Thermal correlation of the spin-½ compass–Heisenberg model on the triangular lattice at T = 40

The infinite triangular lattice has a site at each integer (x,y). Sites that differ by (1,0) share a bond of type 1, that differ by (0,1) share a bond of type 2, and those that differ by (1,−1) share a bond of type 3. Each site has Pauli matrices X, Y, Z, and H is the sum of 5 XᵢXⱼ + YᵢYⱼ + ZᵢZⱼ over bonds of type 1, XᵢXⱼ + 5 YᵢYⱼ + ZᵢZⱼ over bonds of type 2 and XᵢXⱼ + YᵢYⱼ + 5 ZᵢZⱼ over bonds of type 3. Bound ⟨X₁X₂⟩, where spin 1 is on the site at (0,0) and spin 2 is on the site at (1,0), in any equilibrium state at temperature T = 40 that has all of H's symmetries.

Bounds are rounded outwards (lower ones down, upper ones up), unless marked "about". Gaps come from the printed numbers.

In equilibrium no local operator a can lower the free energy, which gives the energy–entropy balance ⟨a†[H,a]⟩/T ≥ ⟨a†a⟩ ln(⟨a†a⟩/⟨aa†⟩). The right side is convex, and so at least its tangent (1 + t)⟨a†a⟩ − c⟨aa†⟩ whenever c ≥ eᵗ.

Number the nearby sites 3 = (−1,0), 4 = (0,1), 5 = (0,−1), 6 = (1,−1), 7 = (−1,1), 8 = (2,0), 9 = (1,1), 10 = (2,−1). Then [H, X₁] = −2iZ₁Y₂ − 2iZ₁Y₃ + 2iY₁Z₂ + 2iY₁Z₃ − 10iZ₁Y₄ − 10iZ₁Y₅ + 2iY₁Z₄ + 2iY₁Z₅ − 2iZ₁Y₆ − 2iZ₁Y₇ + 10iY₁Z₆ + 10iY₁Z₇ and [H, Z₁] = −10iY₁X₂ − 10iY₁X₃ + 2iX₁Y₂ + 2iX₁Y₃ − 2iY₁X₄ − 2iY₁X₅ + 10iX₁Y₄ + 10iX₁Y₅ − 2iY₁X₆ − 2iY₁X₇ + 2iX₁Y₆ + 2iX₁Y₇, and so on. Symmetry, with complex conjugation, reduces the averages needed below to m₁ = ⟨X₁X₂⟩, m₂ = ⟨Z₁Z₂⟩, m₃ = ⟨Z₂Z₃⟩, m₄ = ⟨X₂X₅⟩, m₅ = ⟨Z₂Z₅⟩ and m₆ = ⟨X₂X₃⟩. Each inequality is scaled to whole numbers.

For a lower bound:
a = −iY₂ + X₁Z₂ − iY₁ + Z₁X₂ has ⟨a†a⟩ = 4 − 4m₁ + 8m₂, ⟨aa†⟩ = 4 + 4m₁ and ⟨a†[H,a]⟩ = 32 − 248m₁ − 80m₂ − 16m₃ − 64m₄ − 16m₅ + 40m₆, and with t = 1/2, c = 5/3 gives 22 + 97m₁ − 210m₂ − 6m₃ − 24m₄ − 6m₅ + 15m₆ ≥ 0.
a = −iY₂ + X₁Z₂ + iY₁ − Z₁X₂ has ⟨a†a⟩ = 4 − 4m₁ − 8m₂, ⟨aa†⟩ = 4 + 4m₁ and ⟨a†[H,a]⟩ = 48 − 232m₁ − 80m₂ + 16m₃ + 96m₄ + 16m₅ + 40m₆, and with t = 1, c = 11/4 gives 21 + 66m₁ + 70m₂ + 2m₃ + 12m₄ + 2m₅ + 5m₆ ≥ 0.
Added with weights 1, 3, these make 85 + 295m₁ + 12m₄ + 30m₆ ≥ 0. As no m exceeds 1 in size, m₁ ≥ −127/295, about −0.431.

For an upper bound:
a = −Y₁Y₂ − Z₁Z₂ has ⟨a†a⟩ = 2 − 2m₁, ⟨aa†⟩ = 2 − 2m₁ and ⟨a†[H,a]⟩ = −120m₁ − 40m₂ + 16m₄ + 40m₆, and with t = 0, c = 1 gives −15m₁ − 5m₂ + 2m₄ + 5m₆ ≥ 0.
a = −iY₂ − X₁Z₂ − iY₁ − Z₁X₂ has ⟨a†a⟩ = 4 + 4m₁, ⟨aa†⟩ = 4 − 4m₁ + 8m₂ and ⟨a†[H,a]⟩ = −32 − 232m₁ − 96m₂ − 16m₄ − 40m₆, and with t = 0, c = 1 gives −4 − 69m₁ + 28m₂ − 2m₄ − 5m₆ ≥ 0.
a = −iY₂ − X₁Z₂ + iY₁ + Z₁X₂ has ⟨a†a⟩ = 4 + 4m₁, ⟨aa†⟩ = 4 − 4m₁ − 8m₂ and ⟨a†[H,a]⟩ = −48 − 248m₁ − 96m₂ − 16m₄ − 40m₆, and with t = −1/8, c = 23/26 gives −151 − 1721m₁ − 1232m₂ − 52m₄ − 130m₆ ≥ 0.
Added with weights 80, 56, 1, these make −375 − 6785m₁ − 64m₂ − 4m₄ − 10m₆ ≥ 0. As no m exceeds 1 in size, m₁ ≤ −297/6785, about −0.044.

Imposing this for every a on k connected sites, at 12 equally spaced t up to ±0.6875, with stationarity and positive density matrices on k + 1 sites, is a semidefinite program. Gaps are relative to the size of a 14-site cluster's uncertified −0.12.
k | shapes of k sites | unknown averages | m₁ ≥ | m₁ ≤ | gap | time
1 | 1 | 2 | −1.000 | 0.169 | 974% | 0.08 s
2 | 1 | 6 | −0.393 | −0.056 | 281% | 0.1 s
3 | 3 | 102 | −0.217 | −0.076 | 118% | 4 s

At k = 3, the range is [−0.574, 0.561] without the balance inequalities, [−0.526, −0.075] with only the negative t, [−0.217, −0.069] with only the positive t, and [−0.221, −0.075] with four t up to ±0.5625. Leaving out stationarity changes neither end by as much as 0.001. At other temperatures, with the t spaced to suit, it is [−0.037, −0.027] at T = 160, [−0.084, −0.048] at T = 80, [−0.481, −0.099] at T = 20 and [−0.571, −0.100] at T = 10.